Bounds on the magnetization curve of the mixed-spin (1/2, 1) Heisenberg antiferromagnet on a bond-depleted kagome lattice, J = (1, 1, 1)

Spins 1/2 (A sites) and 1 (B and C sites) sit on an infinite kagome lattice with 1/4 of its bonds removed. Its 2D cell has twelve sites (A1 to A3, B1 to B6, C1 to C3), and C2(0,1) is C2 shifted by (0,1) cells. Each cell's 18 bonds form three symmetry classes:
class 1, J₁ = 1: B1–B2, B1–B6, B2–B6, B3–B4, B3–B5, B4–B5 (making triangles)
class 2, J₂ = 1: A1–C1, A1–C3, A2–C1, A2–C2, A3–C2(0,1), A3–C3(0,1) (making hexagons)
class 3, J₃ = 1: A1–B1, A1–B5(−1,0), A2–B2(1,−1), A2–B3, A3–B4, A3–B6 (making three-site paths)
H = Σ J Sᵢ·Sⱼ − h Σ Sᶻᵢ counts each bond once, with ħ = 1. Bound the ground-state energy per site e at every h ≥ 0, and the field h* at which all spins become polarized.

Decimal bounds and ranges are rounded outwards (lower ends down, upper ends up). Gaps come from the rounded bounds.

Let c₁, c₂, c₃ be the mean of ⟨S·S⟩ over each class, and m that of ⟨Sᶻ⟩, which by site letter is m = (1/4)m(A) + (1/2)m(B) + (1/4)m(C). Then e = (1/2)c₁ + (1/2)c₂ + (1/2)c₃ − hm. A piece with total spin T has Tᶻ ≤ T, so any rising line under its levels, plotted against T, is an operator inequality in Tᶻ. Averaged over the piece's symmetry copies, it holds for these means in any state. S₁, S₂, … are a piece's spins as listed, and a sum of spins shares its letter with its quantum number.

The bond B1–B2 has levels −2, −1, 1 at T = 0, 1, 2, so c₁ ≥ max[−2, 2m(B) − 2, 4m(B) − 3].
The bond A1–C1 has levels −1, 1/2 at T = 1/2, 3/2, so c₂ ≥ max[−1, (3/2)m(A) + (3/2)m(C) − 7/4].
The bond A1–B1 likewise gives c₃ ≥ max[−1, (3/2)m(A) + (3/2)m(B) − 7/4].
(a) On the triangle {B1, B2, B6}, T = S₁+S₂+S₃ gives S₁·S₂ + S₁·S₃ + S₂·S₃ = (1/2)T(T+1) − 3. Its lowest level for each T is −3, −2, 0, 3 at T = 0, 1, 2, 3, and Tᶻ averages to 3m(B). So
  3c₁ ≥ max[−3, 3m(B) − 3, 6m(B) − 4, 9m(B) − 6].
(b) On the four-arm star {A1, B1, C1, C3, B5(−1,0)}, K = S₂+S₃+S₄+S₅ and T = S₁+K give S₁·K = (1/2)T(T+1) − (1/2)K(K+1) − 3/8. Its lowest level for each T is −1, −3/2, −2, −5/2, 2 at T = 1/2, 3/2, 5/2, 7/2, 9/2, and Tᶻ averages to m(A) + 2m(B) + 2m(C). So
  2c₂ + 2c₃ ≥ max[−5/2, (9/2)m(A) + 9m(B) + 9m(C) − 73/4].
(c) On the two-arm star {A1, C1, C3}, K = S₂+S₃ and T = S₁+K give S₁·K = (1/2)T(T+1) − (1/2)K(K+1) − 3/8. Its lowest level for each T is −1, −3/2, 1 at T = 1/2, 3/2, 5/2, and Tᶻ averages to m(A) + 2m(C). So
  2c₂ ≥ max[−3/2, (5/2)m(A) + 5m(C) − 21/4].
(d) The two-arm star {A1, B1, B5(−1,0)} has the levels of (c), and Tᶻ averages to m(A) + 2m(B). So
  2c₃ ≥ max[−3/2, (5/2)m(A) + 5m(B) − 21/4].

Minimizing e under these, with c₁ ≤ 1, c₂ ≤ 1/2, c₃ ≤ 1/2, |m(A)| ≤ 1/2, |m(B)| ≤ 1 and |m(C)| ≤ 1, gives a broken line:
h | optimal c₁, c₂, c₃ | optimal m(A), m(B), m(C) | e ≥
0 to 1 | −1, −1/2, −3/4 | −1/30, 0, 13/15 | −9/8 − (5/24)h
1 to 2 | −2/3, −1/2, −3/4 | −1/30, 1/3, 13/15 | −23/24 − (3/8)h
2 to 3 | 0, −1/2, −3/4 | −1/30, 2/3, 13/15 | −5/8 − (13/24)h
3 to 4 | 1/10, −1/2, −3/4 | −1/30, 7/10, 13/15 | −23/40 − (67/120)h
4 to 5 | 1/2, −1/2, −3/4 | −1/6, 5/6, 14/15 | −3/8 − (73/120)h
5 to 31/6 | 1/2, −1/3, −3/4 | −1/6, 5/6, 1 | −7/24 − (5/8)h
above 31/6 | 1, 1/2, 1/2 | 1/2, 1, 1 | 1 − (7/8)h
As e is concave in h, and its slope is at least −7/8, only the corners need proof, each by a positive combination of the inequalities. For example:
  h = 0: e = (1/2)c₁ + (1/2)(c₂ + c₃) ≥ −1/2 − 5/8 = −9/8
  h = 3: e = (1/4)(2c₂ − 3m(A) − 3m(C)) + (1/2)(c₁ − 3m(B)) + (1/2)c₃ ≥ −7/8 − 1 − 3/8 = −9/4
  h = 31/6: e = (1/24)(−m(C)) + (1/12)(2c₃ − 3m(A) − 3m(B)) + (1/2)(c₁ − 3m(B)) + (1/8)(4c₂ − 5m(A) − 10m(C)) + (1/12)(4c₃ − 5m(A) − 10m(B)) ≥ −1/24 − 7/24 − 1 − 21/16 − 7/8 = −169/48

Trial states give upper bounds. In the cone state the spins have azimuth 0° at A1, 0° at A2, 120° at A3, 180° at B1, 60° at B2, 180° at B3, 300° at B4, 60° at B5, 300° at B6, 180° at C1, 180° at C2, 180° at C3, advancing by 240° and 120° per cell along the axes, and one polar angle θ. So e ≤ −(3/4) sin²θ + cos²θ − (7/8)h cos θ, which is least at cos θ = (1/4)h, up to 1.
State 1 has A1 and A2 down and the rest up: c₁ = 1, c₂ = −1/6, c₃ = −1/6 and m = 17/24, so e ≤ 1/3 − (17/24)h.
State 2 has all spins up: c₁ = 1, c₂ = 1/2, c₃ = 1/2 and m = 7/8, so e ≤ 1 − (7/8)h.

The pieces are added one at a time below. Gaps are relative to 0.750, the size of the trial energy at h = 0. The last column is what the inequalities allow once e is at most the trial energy, before that is rounded.
h | e ≥ from bonds | with (a) | with (b) | with (c) | with (d) | e ≤ | gap | m over its saturated value
0 | −2.000 | −1.500 | −1.125 | −1.125 | −1.125 | −0.750 (cone) | 50% | ≤ 0.55
1 | −2.125 | −1.625 | −1.375 | −1.375 | −1.334 | −0.859 (cone) | 63% | ≤ 0.73
2 | −2.250 | −1.917 | −1.792 | −1.792 | −1.709 | −1.187 (cone) | 70% | 0.03 to 0.85
3 | −2.625 | −2.375 | −2.313 | −2.273 | −2.250 | −1.791 (state 1) | 61% | 0.26 to 0.92
4 | −3.125 | −3.000 | −2.875 | −2.822 | −2.809 | −2.500 (state 2) | 41% | 0.45 to 1.00
5 | −3.625 | −3.625 | −3.500 | −3.459 | −3.417 | −3.375 (state 2) | 5.6% | 0.64 to 1.00

Above h = 31/6 the lower bound equals the polarized state's energy, so h* ≤ 31/6. The cone is lower than that state up to h = 4. Small tilts εu, with u = 5, 5, 4, −1, 2, −1, −1, 2, −1, −1, −1, −1 on A1, A2, A3, B1, B2, B3, B4, B5, B6, C1, C2, C3 and reversed with each step along the first axis, do better. As Σ(uᵢ − uⱼ)² is 36, 194 and 220 by class, they change a cell's energy by ε²/2 times hΣSᵢuᵢ² − ΣJSᵢSⱼ(uᵢ − uⱼ)² = 48h − 243, which is negative for h < 81/16. So 5.062 ≤ h* ≤ 5.167.